Sums of squares for the gap of a 4-state chain with a matrix-product ground state

On an infinite chain with the states |0⟩, |1⟩, |2⟩, |3⟩, Ω has amplitudes ⋯A(s₁)A(s₂)⋯, where
A(0) = [[1,1], [−1,−1]]
A(1) = [[1,−1], [1,−1]]
A(2) = [[1,−1], [−1,0]]
A(3) = [[1,0], [1,1]]
In H = Σhᵢ, each h projects 2 adjacent sites on the kernel of their density matrix in Ω. Bound the bulk gap Δ.

All bounds are rounded outwards (lower ones down, upper ones up). The percentage width comes from the printed bounds, as does the percentage after “at least”, which is rounded down.

The entries of A(s₁)A(s₂) give the 2-site states that occur in Ω:
(1,1): 2|01⟩ + 2|03⟩ + 2|10⟩ + 2|12⟩ + 2|20⟩ + 2|22⟩ + |30⟩ + |31⟩ + |32⟩ + |33⟩
(1,2): −2|01⟩ − |02⟩ + |03⟩ + 2|10⟩ − |12⟩ − |13⟩ + 2|20⟩ − |22⟩ − |23⟩ + |30⟩ − |31⟩ − |32⟩
(2,1): −2|01⟩ − 2|03⟩ + 2|10⟩ + 2|12⟩ − |20⟩ − |21⟩ − |22⟩ − |23⟩ + 2|31⟩ + 2|33⟩
(2,2): 2|01⟩ + |02⟩ − |03⟩ + 2|10⟩ − |12⟩ − |13⟩ − |20⟩ + |21⟩ + |22⟩ − 2|31⟩ − |32⟩ + |33⟩
They span 4 of 16 dimensions. Products of length 1 span all 2×2 matrices and 2 sites have exactly 4 zero-energy states. So on any longer stretch those differ only by their end indices, and Ω is the infinite chain's only one. The range of h, split into the parts P that it does not mix, is the orthogonal complement, spanned by these vectors:
P₁: |00⟩
P₂: |11⟩
P₃: |03⟩ − |20⟩ − |23⟩; |13⟩ + |21⟩ − |23⟩; |02⟩ − |12⟩ + |30⟩ + |31⟩; |10⟩ + |13⟩ − |30⟩ − |33⟩; |02⟩ + |21⟩ − |22⟩ + |30⟩ + |32⟩; |01⟩ + |12⟩ − |22⟩ − |23⟩ − |32⟩ − |33⟩; |12⟩ − |13⟩ + |21⟩ − |23⟩ − |30⟩ − |33⟩; |01⟩ − |12⟩ − |13⟩ − |22⟩ − |23⟩ + |31⟩ + |32⟩; |02⟩ + |03⟩ + |12⟩ + |21⟩ − |22⟩ − |30⟩ − |32⟩; |02⟩ − |12⟩ + |13⟩ + |20⟩ − |21⟩ − |30⟩ + |33⟩

The transfer map E(X) = ΣA(s)XA(s)ᵀ is [[4,−1,−1,3], [0,−1,−1,0], [0,−1,−1,0], [4,1,1,3]] on X₁₁,X₁₂,X₂₁,X₂₂. From (x + 2)x²(x − 7) = 0 its top eigenvalue is λ = 7, with left eigenvector L = [[36,−1], [−1,27]] and right R = diag(1, 1). The next in modulus is −2, so the correlation length is 0.798.

One site has density matrix [[130,0,28,−19], [0,122,44,35], [28,44,101,10], [−19,35,10,88]]/441. A single mode Σₓe^(ikx)(Oₓ − ⟨O⟩)Ω is orthogonal to Ω, so Δ is at most its energy f/S, where f and S are the Fourier sums over all x of ⟨O₀†HOₓ⟩ and of the connected Cₓ = ⟨O₀†Oₓ⟩. Cₓ and S come from unrounded values. The 9 best distinct bounds from the |s⟩⟨t|, with k the best multiple of π/2 or π/3 for each O:
O | ⟨O⟩ | C₀, C₁, C₂ | f | k | S | Δ ≤
|0⟩⟨0| | 130/441 | 0.208, −0.0869, 0.0214 | 0.218 − 0.0985 cos k | π | 0.442 | 0.717
|0⟩⟨2| | 4/63 | 893/3969, −0.0371, 0.00587 | 0.299 − 0.0581 cos k | π | 0.316 | 1.14
|0⟩⟨3| | −19/441 | 0.198, 0.0341, −0.000931 | 0.280 + 0.0748 cos k | 0 | 0.264 | 1.35
|1⟩⟨1| | 122/441 | 0.200, −0.0765, 0.0251 | 0.2188 − 0.07821 cos k | π | 0.4234 | 0.702
|1⟩⟨2| | 44/441 | 0.219, −0.0352, 0.00347 | 0.3099 − 0.05507 cos k | π | 0.2992 | 1.22
|1⟩⟨3| | 5/63 | 767/3969, 0.0219, −0.00223 | 0.271 + 0.0408 cos k | 0 | 0.234 | 1.34
|2⟩⟨0| | 4/63 | 0.291, −0.0371, 0.00587 | 0.429 − 0.0646 cos k | π | 654/1715 | 1.30
|2⟩⟨1| | 44/441 | 0.267, −0.0352, 0.00347 | 0.412 − 0.0566 cos k | π | 0.347 | 1.36
|3⟩⟨0| | −19/441 | 0.293, 0.0341, −0.000931 | 0.443 + 0.0739 cos k | 0 | 0.360 | 1.44
Optimizing a plane wave of one tensor B that replaces the A's on 1, 2, 3, 4 sites (12, 48, 192, 768 parameters, 5 s) gives Δ ≤ 0.379250, 0.379225, 0.379225, 0.379225 at k = π.

A short certificate, checked exactly, is M = {h₁,h₂} + ΣᵢΣ_P aᵢ(P) Pᵢ ≥ 0, where h = ΣP:
P | a₁, a₂ | 1 − Σa
P₁ | 0.7, 0.05 | 0.25
P₂ | 0.8, −0.05 | 0.25
P₃ | 0.4, 0.35 | 0.25
The anticommutators have total weight 1 at distance 1, as in H², and farther terms commute and have products ≥ 0. So the translates of M add up to at most H² − 0.25H, and Δ ≥ 0.25.

Lower bounds. Let εₘ be the least nonzero level of m consecutive terms with open ends. Terms more than 1 apart commute, so their products are ≥ 0, and ‖h‖ ≤ 1. Squaring the block and adding its translates, as Knabe did, then gives Δ ≥ (mεₘ − 1)/(m − 1). Gosset and Mozgunov's weights j(m + 1 − j) on the terms give (25/18)(ε₃ − 3/10) at m = 3. More flexibly, a semidefinite program makes Σᵢⱼhᵢhⱼ/(m − |i − j|) − γΣhᵢ/m + Y⊗1 − 1⊗Y ≥ 0 on the block, where Y acts on the excited states of m − 1 terms, within each class of strings that they connect. Over all translates Y cancels and only distant products are missing, so H² ≥ γH and Δ ≥ γ.
m | largest matrix | εₘ ≥ | Knabe | Gosset–Mozgunov | unknowns in Y | γ | seconds
2 | 62 | 0.6106 | 0.2212 | 0.2212 | 57 | 0.37895 | 0.1
3 | 254 | 0.5081 | 0.262 | 0.289 | 1713 | 0.379201 | 5

What mattered at m = 3. Each version of that inequality is limited by a worst block state (uncertified), whose products at distance 0, 1, … add up to about the best γ, in units of its energy. With Y = 0 it has 26, 50, 24% of its energy on successive terms, whereas Y forces equal shares.
version | % of its energy in the leading parts of h | products by distance | γ
Y = 0 | P₃: 90, P₂: 5, P₁: 5 | 1.000, −0.738, 0.0001 | 0.262
no products beyond distance 1 | P₃: 93, P₁: 5, P₂: 2 | 1.000, −0.621 | 0.37899
full | P₃: 93, P₁: 5, P₂: 2 | 1.000, −0.621, 0.0001 | 0.379201
The best trial state puts 5, 2, 93% of its energy in P₁, P₂, P₃.

So 0.379201 ≤ Δ ≤ 0.379225, a width of 0.0063% of the upper bound. The level ε₃ exceeds Δ by at least 33%. A ring of 7 sites has gap 0.418 (uncertified), but these bounds are for the infinite chain.